Partition function of an Ising antiferromagnet on a random cubic graph

Spins σ = ±1 on sites a to l have H = −ΣJσσ′ over 18 bonds.
J = −1: ab, ac, aj, be, bg, ci, cl, df, dg, dl, eh, ei, fh, fj, gk, hk, il, jk
Bound ln Z at kT = 2.

Bounds are rounded outwards (lower ones down, upper ones up), and the gaps between them come from the printed numbers.

As a trial state, keep only the tree ac, aj, be, bg, df, dl, eh, ei, fh, fj, jk. Correlations multiply along it, with t = tanh(1/2) = 0.4621, so the other bonds' J⟨σσ⟩ are: ab via jfhe, t⁵; ci via ajfhe, −t⁶; cl via ajfd, t⁵; dg via fheb, t⁵; gk via behfj, −t⁶; hk via fj, t³; il via ehfd, t⁵. Gibbs–Bogoliubov adds (t³ + 4t⁵ − 2t⁶)/T to 12 ln 2 + 11 ln cosh(1/2), so ln Z ≥ 9.720. Retuning the tree's correlations gives 9.760, with fh moving most, to −0.64.

If a random tree contains each bond with probability ρ, then H is the mean of tree models with couplings J/ρ, and convexity bounds ln Z from above. With the two trees
ab, ac, aj, cl, df, dg, eh, gk, hk, il, jk
ab, be, bg, ci, dl, eh, ei, fh, fj, hk, il
equally likely, ln Z ≤ 12 ln 2 + 4 ln cosh(1/2) + 7 ln cosh(1) ≤ 11.835. Over all 8,323 spanning trees, ρ is the effective resistance: it runs from 16/29 on ci to 193/287 on dl. The unrounded values give 11.657.

Any n sites can hold Σρ ≤ n − 1, and within that limit the best ρ evens out |J|/ρ. The densest part is the whole graph, with Σ|J| = 18 for eleven tree bonds. So ln Z ≤ 12 ln 2 + 11 ln cosh(9/11) ≤ 11.650, whatever the signs.

Splitting Z by the relative signs of some spins merges them into one, which feels the sum of their fields. Each line bounds one branch's ln Z with its own best ρ, after any constant ΣJσσ′/T among the merged spins.
c = i: field −a − e − 2l; −1/2 + 11 ln 2 + ln cosh(1) + 9 ln cosh(5/6) ≤ 10.378
c = −i: field −a + e; 1/2 + 11 ln 2 + 9 ln cosh(7/9) + ln cosh(1/2) ≤ 10.730
c = i = b: field −2a − 2e − g − 2l; −1/2 + 10 ln 2 + 3 ln cosh(1) + 6 ln cosh(11/12) ≤ 9.9639
c = i = −b: field g − 2l; −1/2 + 10 ln 2 + ln cosh(1) + 6 ln cosh(3/4) + 2 ln cosh(1/2) ≤ 8.6551
c = −i = b: field −2a − g; 1/2 + 10 ln 2 + ln cosh(1) + 6 ln cosh(3/4) + 2 ln cosh(1/2) ≤ 9.6551
c = −i = −b: field 2e + g; 1/2 + 10 ln 2 + ln cosh(1) + 6 ln cosh(3/4) + 2 ln cosh(1/2) ≤ 9.6551
c = i = b = d: field −2a − 2e − f − 2g − 3l; −1/2 + 9 ln 2 + ln cosh(3/2) + 7 ln cosh(1) ≤ 9.6303
c = i = b = −d: field −2a − 2e + f − l; −1/2 + 9 ln 2 + 2 ln cosh(1) + 4 ln cosh(7/8) + 2 ln cosh(1/2) ≤ 8.2145
c = i = −b = d: field −f − 3l; −1/2 + 9 ln 2 + ln cosh(3/2) + 3 ln cosh(2/3) + 4 ln cosh(1/2) ≤ 7.6967
c = i = −b = −d: field f + 2g − l; −1/2 + 9 ln 2 + ln cosh(1) + 4 ln cosh(3/4) + 3 ln cosh(1/2) ≤ 7.5656
c = −i = b = d: field −2a − f − 2g − l; 1/2 + 9 ln 2 + 2 ln cosh(1) + 4 ln cosh(7/8) + 2 ln cosh(1/2) ≤ 9.2145
c = −i = b = −d: field −2a + f + l; 1/2 + 9 ln 2 + ln cosh(1) + 4 ln cosh(3/4) + 3 ln cosh(1/2) ≤ 8.5656
c = −i = −b = d: field 2e − f − l; 1/2 + 9 ln 2 + ln cosh(1) + 4 ln cosh(3/4) + 3 ln cosh(1/2) ≤ 8.5656
c = −i = −b = −d: field 2e + f + 2g + l; 1/2 + 9 ln 2 + 2 ln cosh(1) + 4 ln cosh(7/8) + 2 ln cosh(1/2) ≤ 9.2145
The table sums Z over these branches and those of further splits, giving each its own retuned tree for the lower bound. The spins are picked greedily for the upper bound, in an untimed search. Gaps are relative to ln Z − 12 ln 2, which by enumeration is 2.055.
spins merged | ln Z ≥ | ln Z ≤ | gap | time
ci | 9.878 | 11.263 | 67% | 0.1 s
cib | 10.065 | 10.972 | 44% | 0.2 s
cibd | 10.190 | 10.890 | 34% | 0.3 s
cibdh | 10.298 | 10.795 | 24% | 0.4 s
cibdhg | 10.336 | 10.507 | 8.3% | 0.5 s
cibdhgj | 10.373 | 10.374 | 0.049% | 0.1 s

Of one ring of 3 bonds, that one is frustrated; of one ring of 4 bonds, none is frustrated. Enumeration gives the levels −14 (×2), −12 (×8), −10 (×42), −8 (×142), … and ln Z = 10.373. Bethe's choice ρ = 1 gives 10.480, which the bounds already show to be too high. At other temperatures, without branching, ln Z is bounded as follows.
T | tree ≥ | exact | reweighted ≤
8 | 8.40 | 8.46 | 8.55
4 | 8.66 | 8.86 | 9.22
1 | 15.18 | 15.47 | 19.11
1/2 | 28.76 | 28.77 | 36.71